Choosing among the T1 and T2′ conditions

Example 1: the anion FHN⁻ (SMILES [NH-]F) with its N–F bond stretched to 2.45 Å, in 6-31G

The anion FHN⁻ (SMILES [NH-]F), with its N–F bond stretched from 1.52 to 2.45 Å. Its nuclei are fixed at these points, in Å:
N 0.198 1.273 0
F −0.065 −1.163 0
H −0.805 1.554 0
We keep 14 electrons in 18 localized RHF/6-31G orbitals, and freeze 4 core electrons. Filled in Hartree–Fock: 1 = s(N), 2 = pz(N), 3 = σ(N–H), 4 = s(F), 5 = p(F), 6 = pz(F), 7 = p′(F). Empty: 8 = p(N), 9 = σ*(N–H). Outer (empty, and beyond the valence shells): 10–13 = s, px, py, pz on N; 14–17 = s, px, py, pz on F; 18 = s on H.

H is the Hamiltonian in these orbitals, defined by its integrals rounded to doubles, and E₀ is its lowest singlet energy, in this finite basis and not the continuum. Energies are in millihartree, measured from the Hartree–Fock energy, rounded to −154.22063 hartree. Hartree–Fock means the solution that our iterations reach, which need not be the lowest. Bounds are proved, rounding errors included, and other numbers are only computed. The bounds are rounded outwards, and the windows between them come from the printed numbers. A solve can stop short of its optimum, usually by under 0.1 millihartree, so two solves of the same program can differ slightly.

A lower bound L comes from a semidefinite program that writes H − L as a sum of squares, plus terms that vanish at this electron number and spin. The P, Q and G conditions supply the squares O†O in which O is a sum of terms a_p a_q (P), of terms a†_p a†_q (Q), or of terms a†_p a_q and a constant (G). The T2′ condition supplies (C + u)†(C + u) + (C + v)(C + v)†, whose three-body parts cancel. Here C is a sum of cubic terms a†_p a_q a_r, and u and v are sums of single annihilators. The T1 condition supplies C†C + CC† with C a sum of terms a_p a_q a_r. For a singlet, T1 and T2′ each split by the spin of C, into a doublet and a quartet part. The quartet part of T2′ has no u or v, so it is plain T2. The dual program minimizes the energy over one- and two-electron density matrices that give the vanishing terms a zero mean and no allowed square a negative one. No real state need have these relaxed density matrices. A square's mean is a quadratic form in its coefficients, so each condition says that this form's matrix has no negative eigenvalue. To write it, we normal-order the terms with respect to Hartree–Fock, and count distinct products of spin-orbital operators as orthonormal.

An upper bound comes from a trial state, for which we try two or more choices of orbitals and starting point, suggested by a rough solve with the whole T2′ doublet, and keep the most promising. Apart from the bound, we compute the state's second-order perturbation correction, from a random sample of its terms if there are too many to sum.

A selected-CI trial state of about 1 million determinants in localized orbitals gives E₀ ≤ −242.9, and second-order perturbation theory would lower its energy by 0.05. P, Q and G give E₀ ≥ −306.4, so the window between the bounds is 63.5 wide.

P, Q, G and the whole T2′ doublet give E₀ ≥ −253.6, a window of 10.7. With all of T1 and the T2 quartet as well, E₀ ≥ −246.6, a window of 3.7.

In full, the cubic conditions have 1938 rows (T1 doublet), 816 rows (T1 quartet), 5832 rows (T2′ doublet) and 2754 rows (T2 quartet), one for each independent cubic term. We now start again without them, and add only some at a time, chosen by where their three orbital indices lie. Each round tries several additions, and keeps the one that gains most per new row. We stop after nine rounds, or sooner if we have fewer than four additions to try, or if what is left to gain is under 3% of the rise from our first bound to the whole T2′ doublet's. The sets of orbitals are these.
set | what it holds | orbitals
occupied | the filled orbitals | 1–7
N | the orbitals that involve N | 1–3, 8–13
empty | the empty orbitals | 8–18
correlated | the orbitals whose occupation changes most in the trial state | 2, 7, 8

Before trying a change, we find the lowest and the fifth-lowest eigenvalue of the enlarged matrix at the present relaxed density matrices, in thousandths. A negative eigenvalue is a violation, and any above −0.05 is shown as 0.

For each cubic condition we consider all its rows, those with a repeated index, and those with at least one, two or three indices in each set. A round's candidates are the ones that would add at least 20 rows and at least 25% to our cubic rows, with only one of each size for each condition. If there are more than nine, we make a quick estimate of the lowest eigenvalue with each, and try the six with the lowest ratio of that to √(new rows), and three others at random.

Round 1. We try 9 of the 52 candidates.
addition | new rows | lowest eigenvalue | fifth
(a) T1 doublet, at least two indices in the N set | 969 | −10.2 | −5.6
(b) T1 doublet, all three indices in the empty set | 440 | 0 | 0
(c) T1 doublet, at least two indices in the empty set | 1287 | −3.9 | −2.7
(d) T1 quartet, at least two indices in the correlated set | 46 | −5.7 | 0
(e) T2′ doublet, all three indices in the correlated set | 27 | −10.2 | 0
(f) T2′ doublet, at least two indices in the correlated set | 432 | −18.4 | −4.5
(g) T2 quartet, at least two indices in the occupied set | 917 | −26.8 | −6.2
(h) T2 quartet, at least two indices in the correlated set | 189 | −28.2 | 0
(i) T2 quartet, at least one index in the correlated set | 1179 | −30.2 | −7.3
Gains (here and below, from the unrounded bounds), largest first: (i) 8.4, (g) 5.4, (a) 5.2, (f) 1.0, (c) 0.93, (h) 0.82, (d) 0.19, (e) 0.04, (b) 0.00.
We add (i), which gives E₀ ≥ −298.0, a window of 55.1.

Round 2, with 1179 rows of T2 quartet. We try 9 of the 38 candidates.
addition | new rows | lowest eigenvalue | fifth
(a) T1 doublet, at least one index in the occupied set | 1498 | −6.4 | −6.1
(b) T1 quartet, at least two indices in the N set | 408 | −3.3 | −1.8
(c) T2′ doublet, at least one index in the occupied set | 4501 | −19.9 | −9.7
(d) T2′ doublet, all three indices in the N set | 729 | −12.7 | −6.0
(e) T2′ doublet, at least two indices in the N set | 2916 | −17.5 | −8.5
(f) T2′ doublet, at least one index in the N set | 5103 | −22.0 | −10.5
(g) T2′ doublet, a repeated index | 936 | −10.0 | −5.5
(h) T2′ doublet, in full | 5832 | −22.3 | −11.0
(i) T2 quartet, at least two indices in the N set | 707 | −5.6 | −3.1
Gains, largest first: (h) 45.5, (c) 39.3, (f) 27.1, (e) 20.5, (a) 15.3, (d) 10.6, (g) 7.7, (i) 6.4, (b) 0.57.
We add (d), which gives E₀ ≥ −287.3, a window of 44.4.

Round 3, with 1179 rows of T2 quartet and 729 rows of T2′ doublet. We try 9 of the 29 candidates.
addition | new rows | lowest eigenvalue | fifth
(a) T1 doublet, at least two indices in the occupied set | 651 | −5.5 | −4.7
(b) T1 doublet, at least two indices in the empty set | 1287 | −2.9 | −1.1
(c) T2′ doublet, at least two indices in the occupied set | 1771 | −11.7 | −6.5
(d) T2′ doublet, at least one index in the occupied set | 3988 | −15.9 | −9.3
(e) T2′ doublet, at least two indices in the N set | 2187 | −8.9 | −4.5
(f) T2′ doublet, at least one index in the N set | 4374 | −16.1 | −8.3
(g) T2′ doublet, at least one index in the correlated set | 2071 | −12.2 | −6.6
(h) T2′ doublet, a repeated index | 711 | −8.4 | −5.6
(i) T2′ doublet, in full | 5103 | −16.6 | −10.3
Gains, largest first: (i) 34.8, (d) 32.8, (c) 20.0, (g) 17.0, (f) 16.5, (e) 9.8, (h) 9.2, (a) 7.9, (b) 0.29.
We add (h), which gives E₀ ≥ −278.1, a window of 35.2.

Round 4, with 1179 rows of T2 quartet and 1440 rows of T2′ doublet. We try 9 of the 25 candidates.
addition | new rows | lowest eigenvalue | fifth
(a) T1 doublet, at least one index in the occupied set | 1498 | −5.7 | −4.6
(b) T1 doublet, at least one index in the correlated set | 818 | −5.3 | −4.5
(c) T1 quartet, at least one index in the N set | 732 | −4.0 | −2.4
(d) T1 quartet, at least one index in the empty set | 781 | −4.0 | −3.1
(e) T1 quartet, in full | 816 | −4.1 | −3.1
(f) T2′ doublet, at least two indices in the occupied set | 1482 | −6.5 | −3.7
(g) T2′ doublet, at least one index in the empty set | 4188 | −8.0 | −6.0
(h) T2′ doublet, at least one index in the correlated set | 1872 | −7.6 | −4.8
(i) T2 quartet, at least two indices in the empty set | 1175 | −2.0 | −1.7
Gains, largest first: (g) 25.3, (f) 16.7, (h) 14.6, (a) 10.9, (e) 5.5, (d) 5.4, (b) 4.8, (i) 3.0, (c) 0.66.
We add (f), which gives E₀ ≥ −261.4, a window of 18.5.

Round 5, with 1179 rows of T2 quartet and 2922 rows of T2′ doublet. We try 9 of the 14 candidates.
addition | new rows | lowest eigenvalue | fifth
(a) T1 doublet, at least one index in the occupied set | 1498 | −4.8 | −4.2
(b) T1 doublet, at least two indices in the empty set | 1287 | −1.2 | 0
(c) T1 doublet, at least one index in the empty set | 1826 | −5.1 | −4.2
(d) T1 doublet, in full | 1938 | −5.2 | −4.3
(e) T2′ doublet, at least one index in the occupied set | 2040 | −3.0 | −1.7
(f) T2′ doublet, at least one index in the N set | 2610 | −3.1 | −1.5
(g) T2′ doublet, in full | 2910 | −3.2 | −1.9
(h) T2 quartet, at least two indices in the empty set | 1175 | −0.4 | −0.3
(i) T2 quartet, in full | 1575 | −1.3 | −0.4
Gains, largest first: (g) 8.9, (e) 8.4, (d) 7.7, (c) 7.5, (f) 6.6, (a) 6.4, (i) 0.78, (h) 0.17, (b) 0.05.
We add (a), which gives E₀ ≥ −255.0, a window of 12.1.

Round 6, with 1179 rows of T2 quartet, 2922 rows of T2′ doublet and 1498 rows of T1 doublet.
addition | new rows | lowest eigenvalue | fifth
(a) T2′ doublet, at least one index in the occupied set | 2040 | −2.2 | −1.2
(b) T2′ doublet, at least one index in the N set | 2610 | −2.4 | −1.3
(c) T2′ doublet, in full | 2910 | −2.4 | −1.5
(d) T2 quartet, at least one index in the empty set | 1525 | −0.8 | −0.2
(e) T2 quartet, in full | 1575 | −0.8 | −0.2
Gains, largest first: (c) 6.3, (a) 6.0, (b) 5.0, (d) 0.48, (e) 0.48.
We add (a), which gives E₀ ≥ −249.0, a window of 6.1.

Example 2: fluoramine with its N–H4 bond stretched to 2.65 Å, in 6-31G

The definitions and methods carry over from above, with every symbol now referring to this example.

Fluoramine (FH₂N, SMILES NF), with its N–H4 bond stretched from 1.02 to 2.65 Å. Its nuclei are fixed at these points, in Å:
N 0.174 −0.11 −0.631
F 0.011 −0.057 0.759
H3 −0.431 −0.88 −0.924
H4 −0.882 2.164 −1.491
We keep 14 electrons in 20 localized RHF/6-31G orbitals, and freeze 4 core electrons. Filled in Hartree–Fock: 1 = sp(N), 2 = σ(N–F), 3 = σ(N–H3), 4 = σ(N–H4), 5 = s(F), 6 = p(F), 7 = p′(F). Empty: 8 = σ*(N–F), 9 = σ*(N–H3), 10 = σ*(N–H4). Outer (empty, and beyond the valence shells): 11–14 = s, px, py, pz on N; 15–18 = s, px, py, pz on F; 19 = s on H3; 20 = s on H4.

Energies are in millihartree, measured from the Hartree–Fock energy, rounded to −154.63858 hartree.

A selected-CI trial state of about 1 million determinants in natural orbitals gives E₀ ≤ −392.9, and second-order perturbation theory would lower its energy by 0.61. P and G alone give E₀ ≥ −490.2, so the window between the bounds is 97.3 wide.

P, Q, G and the whole T2′ doublet give E₀ ≥ −396.1, a window of 3.2. With all of T1 and the T2 quartet as well, E₀ ≥ −395.9, a window of 3.0.

In full, the cubic conditions have 2660 rows (T1 doublet), 1140 rows (T1 quartet), 8000 rows (T2′ doublet) and 3800 rows (T2 quartet), one for each independent cubic term. The sets of orbitals are these.
set | what it holds | orbitals
occupied | the filled orbitals | 1–7
empty | the empty orbitals | 8–20
F | the orbitals that involve F | 2, 5–8, 15–18
correlated | the orbitals whose occupation changes most in the trial state | 1–4, 7, 8, 10

We also try Q in every round until we add it.

Round 1. We try Q and 9 of the 43 candidates.
addition | new rows | lowest eigenvalue | fifth
(a) Q, in full | 400 | −223.3 | −15.1
(b) T1 doublet, all three indices in the correlated set | 112 | −158.6 | −6.9
(c) T1 doublet, at least two indices in the correlated set | 749 | −188.1 | −186.6
(d) T1 doublet, at least one index in the F set | 2220 | −223.5 | −189.6
(e) T1 doublet, a repeated index | 380 | −178.3 | −176.7
(f) T2′ doublet, all three indices in the correlated set | 343 | −257.3 | −150.4
(g) T2′ doublet, a repeated index | 1160 | −221.8 | −183.5
(h) T2 quartet, all three indices in the correlated set | 147 | −132.9 | −19.2
(i) T2 quartet, all three indices in the empty set | 1014 | −0.7 | −0.2
(j) T2 quartet, at least two indices in the F set | 1611 | −26.8 | −15.6
Gains (here and below, from the unrounded bounds), largest first: (d) 50.5, (a) 39.5, (g) 32.4, (c) 27.7, (f) 21.5, (j) 18.5, (e) 18.4, (h) 11.0, (b) 9.4, (i) 0.03.
We add (a), which gives E₀ ≥ −450.8, a window of 57.9.

Round 2, with 400 rows of Q. We try 9 of the 43 candidates.
addition | new rows | lowest eigenvalue | fifth
(a) T1 doublet, at least two indices in the correlated set | 749 | −8.3 | −5.8
(b) T1 doublet, at least two indices in the F set | 1131 | −3.9 | −3.2
(c) T2′ doublet, all three indices in the correlated set | 343 | −10.9 | −5.3
(d) T2′ doublet, at least two indices in the correlated set | 2254 | −21.3 | −15.7
(e) T2′ doublet, at least one index in the correlated set | 5803 | −27.7 | −22.9
(f) T2′ doublet, in full | 8000 | −28.2 | −23.4
(g) T2 quartet, at least two indices in the correlated set | 1057 | −11.7 | −6.1
(h) T2 quartet, at least one index in the empty set | 3653 | −9.6 | −7.0
(i) T2 quartet, at least two indices in the F set | 1611 | −4.3 | −3.0
Gains, largest first: (f) 54.6, (e) 46.1, (d) 22.1, (h) 16.8, (i) 6.8, (b) 6.0, (g) 4.6, (a) 2.9, (c) 0.99.
We add (d), which gives E₀ ≥ −428.7, a window of 35.8.

Round 3, with 400 rows of Q and 2254 rows of T2′ doublet. We try 9 of the 31 candidates.
addition | new rows | lowest eigenvalue | fifth
(a) T1 doublet, at least two indices in the empty set | 1911 | −1.2 | −0.6
(b) T2′ doublet, at least two indices in the occupied set | 884 | −6.4 | −3.5
(c) T2′ doublet, at least one index in the occupied set | 3689 | −10.0 | −7.3
(d) T2′ doublet, at least two indices in the F set | 2484 | −8.9 | −6.1
(e) T2′ doublet, at least one index in the F set | 4815 | −9.9 | −7.1
(f) T2′ doublet, a repeated index | 754 | −5.1 | −3.9
(g) T2′ doublet, in full | 5746 | −10.6 | −8.1
(h) T2 quartet, at least two indices in the correlated set | 1057 | −1.0 | 0
(i) T2 quartet, at least one index in the correlated set | 2786 | −4.1 | −2.0
Gains, largest first: (g) 32.6, (c) 30.7, (e) 28.0, (d) 24.3, (b) 15.3, (f) 11.7, (i) 3.3, (a) 0.22, (h) 0.03.
We add (b), which gives E₀ ≥ −413.4, a window of 20.5.

Round 4, with 400 rows of Q and 3138 rows of T2′ doublet. We try 9 of the 24 candidates.
addition | new rows | lowest eigenvalue | fifth
(a) T1 doublet, at least one index in the correlated set | 1932 | −1.8 | −1.0
(b) T1 doublet, at least one index in the empty set | 2548 | −1.9 | −1.1
(c) T1 quartet, at least one index in the correlated set | 854 | −1.9 | −0.7
(d) T1 quartet, at least two indices in the empty set | 832 | −0.9 | −0.2
(e) T2′ doublet, at least one index in the correlated set | 2805 | −5.6 | −3.1
(f) T2′ doublet, in full | 4862 | −6.2 | −3.5
(g) T2′ doublet, at least two indices in the F set | 1852 | −3.6 | −2.1
(h) T2′ doublet, at least one index in the F set | 3931 | −4.5 | −2.7
(i) T2 quartet, at least one index in the correlated set | 2786 | −3.4 | −0.6
Gains, largest first: (f) 17.3, (e) 15.2, (h) 12.6, (g) 10.0, (b) 2.0, (a) 1.1, (i) 0.82, (c) 0.79, (d) 0.21.
We add (e), which gives E₀ ≥ −398.1, a window of 5.2.

Example 3: the singlet AlH₂N (SMILES [NH2][Al]) with its N–H4 bond stretched to 1.35 Å, in 6-31G

The definitions and methods carry over from above, with every symbol now referring to this example.

The singlet AlH₂N (SMILES [NH2][Al]), with its N–H4 bond stretched from 1.02 to 1.35 Å. Its nuclei are fixed at these points, in Å:
N −0.025 0.99 0
Al −0.002 −0.795 0
H3 −0.845 1.593 0
H4 1.042 1.817 0
We keep 10 electrons in 20 localized RHF/6-31G orbitals, and freeze 12 core electrons. Filled in Hartree–Fock: 1 = pz(N), 2 = σ(N–Al), 3 = σ(N–H3), 4 = σ(N–H4), 5 = s(Al). Empty: 6 = σ*(N–Al), 7 = σ*(N–H3), 8 = σ*(N–H4), 9 = p(Al), 10 = pz(Al). Outer (empty, and beyond the valence shells): 11–14 = s, px, py, pz on N; 15–18 = s, px, py, pz on Al; 19 = s on H3; 20 = s on H4.

Energies are in millihartree, measured from the Hartree–Fock energy, rounded to −297.44524 hartree.

A selected-CI trial state of about 500,000 determinants in localized orbitals gives E₀ ≤ −177.7, and second-order perturbation theory would lower its energy by 0.24. P, Q and G give E₀ ≥ −220.3, so the window between the bounds is 42.6 wide.

P, Q, G and the whole T2′ doublet give E₀ ≥ −179.5, a window of 1.8. All of T1 and the T2 quartet add less than 0.1 to that.

In full, the cubic conditions have 2660 rows (T1 doublet), 1140 rows (T1 quartet), 8000 rows (T2′ doublet) and 3800 rows (T2 quartet), one for each independent cubic term. The sets of orbitals are these.
set | what it holds | orbitals
occupied | the filled orbitals | 1–5
valence | the valence orbitals | 1–10
empty | the empty orbitals | 6–20
correlated | the orbitals whose occupation changes most in the trial state | 1, 4, 5, 8–10

Round 1. We try 9 of the 54 candidates.
addition | new rows | lowest eigenvalue | fifth
(a) T1 doublet, all three indices in the correlated set | 70 | −9.9 | −0.5
(b) T2′ doublet, all three indices in the valence set | 1000 | −39.1 | −22.6
(c) T2′ doublet, at least two indices in the empty set | 6750 | −27.3 | −14.3
(d) T2′ doublet, all three indices in the correlated set | 216 | −26.5 | −10.8
(e) T2′ doublet, at least two indices in the correlated set | 1728 | −35.3 | −20.8
(f) T2′ doublet, a repeated index | 1160 | −37.4 | −12.6
(g) T2 quartet, all three indices in the occupied set | 50 | −2.4 | 0
(h) T2 quartet, all three indices in the correlated set | 90 | −8.3 | −5.1
(i) T2 quartet, at least one index in the correlated set | 2526 | −13.2 | −9.0
Gains (here and below, from the unrounded bounds), largest first: (c) 26.9, (b) 12.2, (i) 10.7, (e) 9.0, (f) 8.2, (d) 1.3, (h) 0.58, (a) 0.34, (g) 0.14.
We add (b), which gives E₀ ≥ −208.2, a window of 30.5.

Round 2, with 1000 rows of T2′ doublet. We try 9 of the 42 candidates.
addition | new rows | lowest eigenvalue | fifth
(a) T1 doublet, at least two indices in the occupied set | 415 | −0.3 | 0
(b) T2′ doublet, at least one index in the occupied set | 3750 | −15.9 | −8.5
(c) T2′ doublet, at least two indices in the valence set | 3000 | −10.8 | −6.7
(d) T2′ doublet, at least one index in the valence set | 6000 | −16.3 | −9.6
(e) T2′ doublet, at least two indices in the empty set | 6250 | −16.0 | −9.0
(f) T2′ doublet, in full | 7000 | −16.3 | −9.6
(g) T2′ doublet, at least two indices in the correlated set | 1080 | −6.8 | −3.7
(h) T2′ doublet, at least one index in the correlated set | 4320 | −15.2 | −8.1
(i) T2 quartet, a repeated index | 380 | −0.5 | 0
Gains, largest first: (f) 28.7, (d) 28.5, (b) 27.1, (e) 24.5, (c) 23.6, (h) 21.5, (g) 8.0, (i) 0.01, (a) 0.00.
We add (c), which gives E₀ ≥ −184.6, a window of 6.9.

Round 3, with 4000 rows of T2′ doublet. We try 9 of the 24 candidates.
addition | new rows | lowest eigenvalue | fifth
(a) T1 doublet, at least two indices in the empty set | 2245 | 0 | 0
(b) T1 doublet, at least one index in the empty set | 2620 | −2.0 | −0.7
(c) T1 doublet, at least one index in the correlated set | 1750 | −1.7 | −0.3
(d) T2′ doublet, at least one index in the occupied set | 1500 | −4.0 | −1.3
(e) T2′ doublet, at least one index in the valence set | 3000 | −4.0 | −1.7
(f) T2′ doublet, all three indices in the empty set | 2500 | −2.1 | −0.6
(g) T2′ doublet, in full | 4000 | −4.1 | −1.8
(h) T2′ doublet, at least one index in the correlated set | 1800 | −3.9 | −1.5
(i) T2 quartet, at least one index in the valence set | 3350 | −0.5 | −0.1
Gains, largest first: (g) 5.1, (e) 4.9, (d) 4.3, (h) 3.3, (f) 2.2, (b) 0.45, (c) 0.14, (i) 0.02, (a) 0.00.
We add (d), which gives E₀ ≥ −180.3, a window of 2.6.

Example 4: hypofluorous acid with its O–H bond stretched to 1.10 Å, in 6-31G

The definitions and methods carry over from above, with every symbol now referring to this example.

Hypofluorous acid (FHO, SMILES OF), with its O–H bond stretched from 0.97 to 1.10 Å. Its nuclei are fixed at these points, in Å:
O 0.129 0.67 0
F −0.013 −0.708 0
H −0.916 1.013 0
We keep 14 electrons in 18 localized RHF/6-31G orbitals, and freeze 4 core electrons. Filled in Hartree–Fock: 1 = sp(O), 2 = pz(O), 3 = σ(O–F), 4 = σ(O–H), 5 = s(F), 6 = p(F), 7 = pz(F). Empty: 8 = σ*(O–F), 9 = σ*(O–H). Outer (empty, and beyond the valence shells): 10–13 = s, px, py, pz on O; 14–17 = s, px, py, pz on F; 18 = s on H.

Energies are in millihartree, measured from the Hartree–Fock energy, rounded to −174.66849 hartree.

A selected-CI trial state of about 1 million determinants in localized orbitals gives E₀ ≤ −271.4, and second-order perturbation theory would lower its energy by 0.11. P and G alone give E₀ ≥ −354.5, so the window between the bounds is 83.1 wide.

P, Q, G and the whole T2′ doublet give E₀ ≥ −273.0, a window of 1.6. All of T1 and the T2 quartet add less than 0.1 to that.

In full, the cubic conditions have 1938 rows (T1 doublet), 816 rows (T1 quartet), 5832 rows (T2′ doublet) and 2754 rows (T2 quartet), one for each independent cubic term. The sets of orbitals are these.
set | what it holds | orbitals
occupied | the filled orbitals | 1–7
empty | the empty orbitals | 8–18
F | the orbitals that involve F | 3, 5–8, 14–17
correlated | the orbitals whose occupation changes most in the trial state | 1–4, 8, 9

We also try Q in every round until we add it.

Round 1. We try Q and 9 of the 55 candidates.
addition | new rows | lowest eigenvalue | fifth
(a) Q, in full | 324 | −143.9 | −17.3
(b) T1 doublet, all three indices in the F set | 240 | −88.4 | −24.5
(c) T1 doublet, all three indices in the correlated set | 70 | −77.3 | −5.3
(d) T1 doublet, a repeated index | 306 | −137.2 | −135.7
(e) T1 quartet, at least one index in the F set | 732 | −28.3 | −26.1
(f) T2′ doublet, at least two indices in the F set | 2916 | −113.6 | −100.3
(g) T2′ doublet, at least one index in the F set | 5103 | −163.2 | −110.1
(h) T2′ doublet, all three indices in the correlated set | 216 | −126.2 | −49.7
(i) T2′ doublet, a repeated index | 936 | −160.6 | −141.9
(j) T2 quartet, all three indices in the correlated set | 90 | −46.7 | −18.2
Gains (here and below, from the unrounded bounds), largest first: (g) 67.6, (f) 48.6, (a) 38.1, (i) 37.1, (d) 26.3, (b) 25.1, (h) 19.5, (e) 18.0, (j) 12.3, (c) 7.3.
We add (j), which gives E₀ ≥ −342.2, a window of 70.8.

Round 2, with 90 rows of T2 quartet. We try Q and 9 of the 53 candidates.
addition | new rows | lowest eigenvalue | fifth
(a) Q, in full | 324 | −90.8 | −8.9
(b) T1 doublet, all three indices in the occupied set | 112 | 0 | 0
(c) T1 doublet, all three indices in the empty set | 440 | 0 | 0
(d) T1 doublet, all three indices in the F set | 240 | −71.3 | −8.9
(e) T1 doublet, at least two indices in the F set | 969 | −77.0 | −71.7
(f) T1 doublet, a repeated index | 306 | −82.6 | −81.3
(g) T1 doublet, in full | 1938 | −90.5 | −88.8
(h) T2′ doublet, all three indices in the F set | 729 | −88.2 | −26.6
(i) T2′ doublet, all three indices in the correlated set | 216 | −41.3 | −16.3
(j) T2′ doublet, a repeated index | 936 | −98.8 | −82.7
Gains, largest first: (g) 40.2, (a) 26.5, (j) 25.0, (e) 24.4, (h) 23.1, (d) 18.6, (f) 16.5, (i) 7.3, (b) 0.00, (c) 0.00.
We add (a), which gives E₀ ≥ −315.7, a window of 44.3.

Round 3, with 90 rows of T2 quartet and 324 rows of Q. We try 9 of the 53 candidates.
addition | new rows | lowest eigenvalue | fifth
(a) T2′ doublet, at least two indices in the occupied set | 1960 | −11.2 | −5.9
(b) T2′ doublet, at least one index in the occupied set | 4501 | −15.6 | −11.4
(c) T2′ doublet, all three indices in the empty set | 1331 | −0.8 | −0.3
(d) T2′ doublet, at least two indices in the empty set | 3872 | −11.6 | −6.1
(e) T2′ doublet, at least one index in the F set | 5103 | −15.5 | −8.7
(f) T2′ doublet, at least two indices in the correlated set | 1512 | −9.3 | −6.8
(g) T2′ doublet, at least one index in the correlated set | 4104 | −15.1 | −11.4
(h) T2′ doublet, in full | 5832 | −16.4 | −12.0
(i) T2 quartet, at least two indices in the F set | 1355 | −3.3 | −2.7
Gains, largest first: (h) 42.8, (b) 41.2, (g) 32.4, (e) 30.4, (d) 24.8, (a) 22.2, (f) 15.8, (i) 7.7, (c) 0.13.
We add (a), which gives E₀ ≥ −293.5, a window of 22.1.

Round 4, with 90 rows of T2 quartet, 324 rows of Q and 1960 rows of T2′ doublet. We try 9 of the 32 candidates.
addition | new rows | lowest eigenvalue | fifth
(a) T1 doublet, at least one index in the F set | 1698 | −2.7 | −1.4
(b) T1 quartet, at least two indices in the empty set | 550 | −1.4 | −0.5
(c) T2′ doublet, at least one index in the occupied set | 2541 | −6.2 | −3.7
(d) T2′ doublet, in full | 3872 | −7.5 | −4.5
(e) T2′ doublet, at least one index in the F set | 3332 | −6.3 | −3.8
(f) T2′ doublet, at least two indices in the correlated set | 632 | −4.5 | −2.9
(g) T2′ doublet, at least one index in the correlated set | 2414 | −6.8 | −4.2
(h) T2′ doublet, a repeated index | 572 | −2.9 | −2.0
(i) T2 quartet, at least one index in the empty set | 2541 | −2.2 | −1.6
Gains, largest first: (d) 20.6, (c) 19.0, (g) 18.1, (e) 16.1, (f) 8.8, (h) 7.0, (i) 4.2, (a) 2.1, (b) 0.48.
We add (f), which gives E₀ ≥ −284.7, a window of 13.3.

Round 5, with 90 rows of T2 quartet, 324 rows of Q and 2592 rows of T2′ doublet. We try 9 of the 24 candidates.
addition | new rows | lowest eigenvalue | fifth
(a) T1 doublet, at least one index in the empty set | 1826 | −1.2 | −0.8
(b) T1 quartet, in full | 816 | −1.0 | −0.5
(c) T2′ doublet, at least one index in the occupied set | 2025 | −3.4 | −2.1
(d) T2′ doublet, all three indices in the empty set | 1215 | −2.1 | −0.9
(e) T2′ doublet, in full | 3240 | −3.9 | −2.5
(f) T2′ doublet, at least two indices in the F set | 1570 | −3.1 | −1.6
(g) T2′ doublet, at least one index in the F set | 2815 | −3.6 | −2.0
(h) T2′ doublet, at least one index in the correlated set | 1782 | −3.1 | −1.8
(i) T2 quartet, at least two indices in the F set | 1355 | −0.9 | −0.5
Gains, largest first: (e) 11.7, (c) 10.8, (g) 9.7, (h) 9.3, (f) 8.4, (d) 4.0, (a) 1.6, (i) 0.78, (b) 0.71.
We add (f), which gives E₀ ≥ −276.3, a window of 4.9.

Round 6, with 90 rows of T2 quartet, 324 rows of Q and 4162 rows of T2′ doublet. We try 9 of the 15 candidates.
addition | new rows | lowest eigenvalue | fifth
(a) T1 doublet, at least one index in the occupied set | 1498 | −0.3 | 0
(b) T1 doublet, at least two indices in the empty set | 1287 | −0.1 | 0
(c) T1 doublet, at least one index in the empty set | 1826 | −0.7 | −0.3
(d) T1 doublet, at least one index in the F set | 1698 | −0.1 | 0
(e) T1 doublet, at least one index in the correlated set | 1366 | −0.6 | −0.2
(f) T1 doublet, in full | 1938 | −0.7 | −0.3
(g) T2′ doublet, in full | 1670 | −2.0 | −0.9
(h) T2′ doublet, at least one index in the F set | 1245 | −0.8 | −0.5
(i) T2 quartet, at least one index in the correlated set | 1872 | −0.3 | 0
Gains, largest first: (g) 3.3, (h) 1.3, (f) 0.48, (c) 0.41, (e) 0.32, (a) 0.00, (b) 0.00, (d) 0.00, (i) 0.00.
We add (g), which gives E₀ ≥ −273.0, a window of 1.6.